Local-energy lower bounds in the triplet M = 0⁺ sector of charges −1, −1, +5/4 with masses 1, 1, 0.5 in a plane

Particles 1, 2 and 3 have charges −1, −1, +5/4 and masses 1, 1, 0.5, and move in a continuous plane, with 1/r potentials. The first two are identical, with spin ½. With ħ = 1,
H = p₁²/2 + p₂²/2 + p₃² − 1.25/r₁ − 1.25/r₂ + 1/r₁₂,
where r₁ and r₂ are measured from particle 3 and p₃ = −p₁ − p₂.
The triplet M = 0⁺ sector has angular momentum 0, even parity under reflection and antisymmetry in the positions of 1 and 2. Its continuum starts at E∞ = −1.04166666…, the 1s energy of the pair (1, 3), whose reduced mass is 1/3. Bound the bottom E₁ of its spectrum from below without knowing any higher level, with gaps relative to the binding energy B = E∞ − E₁.

Bounds and the final range are rounded outwards (lower ends down, upper ends up). Gaps come from the printed numbers.

Barta's inequality. Exchange symmetry forces a node on r₁ = r₂. Take φ = N exp(−S) with N = (r₂² − r₁²), which needn't be normalizable. Writing ψ = φf gives ⟨H⟩ = ∫ |φ|² Σᵢ|∇ᵢf|²/(2mᵢ) + ⟨Hφ/φ⟩, so E₁ is at least the infimum of the local energy Hφ/φ = V + Σᵢ(ΔᵢS − |∇ᵢS|² + 2∇ᵢS·∇ᵢN/N)/(2mᵢ), as the kinetic energy annihilates N. The poles of the potential V cancel if S's slope in each distance is exactly that pair's reduced mass times its attraction, divided by ½ (in a plane) plus the order of N's zero where that pair meets, here (1/3) × 1.25/0.5 and −0.5 × 1/1.5. That gives S₀ = (5/6)r₁ + (5/6)r₂ − (1/3)r₁₂ and, with θᵢ the angle at particle i,
Hφ/φ = −79/36 + (5/18) cos θ₁ + (5/18) cos θ₂ − (25/18) cos θ₃ + (5 + (10/3) cos θ₃)/(r₁ + r₂),
whose last term is positive and vanishes far out. The rest is least on a straight line, since a stationary triangle would need all three cosines' coefficients to share a strict sign. With particle 1, 2 or 3 in the middle it is −43/12, −43/12 or −0.25, so E₁ ≥ −43/12. Dropping the repulsion and p₃² gives −125/36, which is better. From above, 142 Hylleraas terms give E₁ ≤ −1.052484, which sets the scale B ≈ 0.01082.

Cubic corrections. Take S = S₀ + P/(ℓ² + r₁² + r₂²) with ℓ = 7, where the cubic P leaves those slopes unchanged wherever two particles meet. Hφ/φ is concave in P, so the best P solves a convex problem. Its terms were dropped one at a time, always the one least missed on a sample of triangles. The table admits them in the reverse order, and gives the best bound so far:
term added | E₁ ≥ | gap/B
(r₁³ + r₂³) | −2.11 | 98
(r₁ + r₂)(r₁r₂ − r₁₂²) | −1.419 | 34
(r₁² + r₂²) | −1.384 | 31
r₁₂² | −1.341 | 27
r₁₂³ | −1.341 | 27
[r₁r₂(r₁ + r₂ − r₁₂) + r₁₂(r₁² + r₂²)/2] | −1.331 | 26
With all the terms, ℓ = 0.6 gives −1.675, ℓ = 1 gives −1.627, ℓ = 3 gives −1.464 and ℓ = 20 gives −1.423.

Certificates. Clearing denominators turns Hφ/φ − E into a polynomial of degree 12, and its Bernstein coefficients are checked to be nonnegative on boxes of size and shape that cover all triangles, however large. With P's coefficients rounded, which can cost a little,
P = −0.85(r₁³ + r₂³) proves E₁ ≥ −2.12;
P = −0.44(r₁³ + r₂³) − 0.2(r₁ + r₂)(r₁r₂ − r₁₂²) proves E₁ ≥ −1.43;
P = −0.501(r₁² + r₂²) − 0.494(r₁³ + r₂³) − 0.165(r₁ + r₂)(r₁r₂ − r₁₂²) proves E₁ ≥ −1.386. On a few triangles, the local energy of S₀ compares as follows with that for the last P, whose three parts use the unrounded slopes:
r₁, r₂, r₁₂ | Hφ/φ for S₀ | S's three slopes | V | terms linear in S | quadratic term | Hφ/φ
2, 4, 2 | −2.19 | 0.693, 0.477, −0.276 | −0.438 | 0.931 | −1.858 | −1.365
2, 4, 4 | −1.26 | 0.712, 0.485, −0.219 | −0.69 | 0.72 | −1.20 | −1.17
4, 20, 20 | −1.81 | 0.825, 0.136, 0.00731 | −0.33 | 0.33 | −1.07 | −1.07
6, 8, 10 | −1.45 | 0.525, 0.316, −0.0233 | −0.2646 | −0.0940 | −0.5508 | −0.9094
8, 10, 2 | −3.12 | 0.524, 0.385, −0.278 | 0.22 | −0.08 | −1.15 | −1.01
12, 16, 20 | −1.63 | 0.495, 0.242, 0.0782 | −0.13 | −0.08 | −0.50 | −0.71

What holds the cubic bound down at ℓ = 7. The dual optimum (uncertified) is a distribution over the triangles where Hφ/φ is least, here with r₁ ≤ r₂. Each row merges nearby triangles and shows the heaviest:
weight | r₁, r₂, r₁₂
45% | infinitely large, as ≈ 0 : 1.00 : 1.00 (flat)
36% | 22, 79, 101 (flat)
12% | 0.92, 3.90, 2.98 (flat)
7% | 3.00, 3.05, 4.82
< 1% | all others

Higher degrees. Take S = S₀ + P/(ℓ² + r₁² + r₂²)ⁿ, with P of degree 2n + 1 and ℓ from a coarse scan:
n | coefficients | ℓ | E₁ ≥ | gap/B | seconds
1 | 6 | 7 | −1.331 | 26 | 0.3
2 | 23 | 10 | −1.0664 | 1.3 | 2
3 | 55 | 10 | −1.05432 | 0.17 | 9
4 | 106 | 10 | −1.05288 | 0.037 | 50
So −1.05288 ≤ E₁ ≤ −1.052484. The binding energy lies between 0.010817 and 0.011214.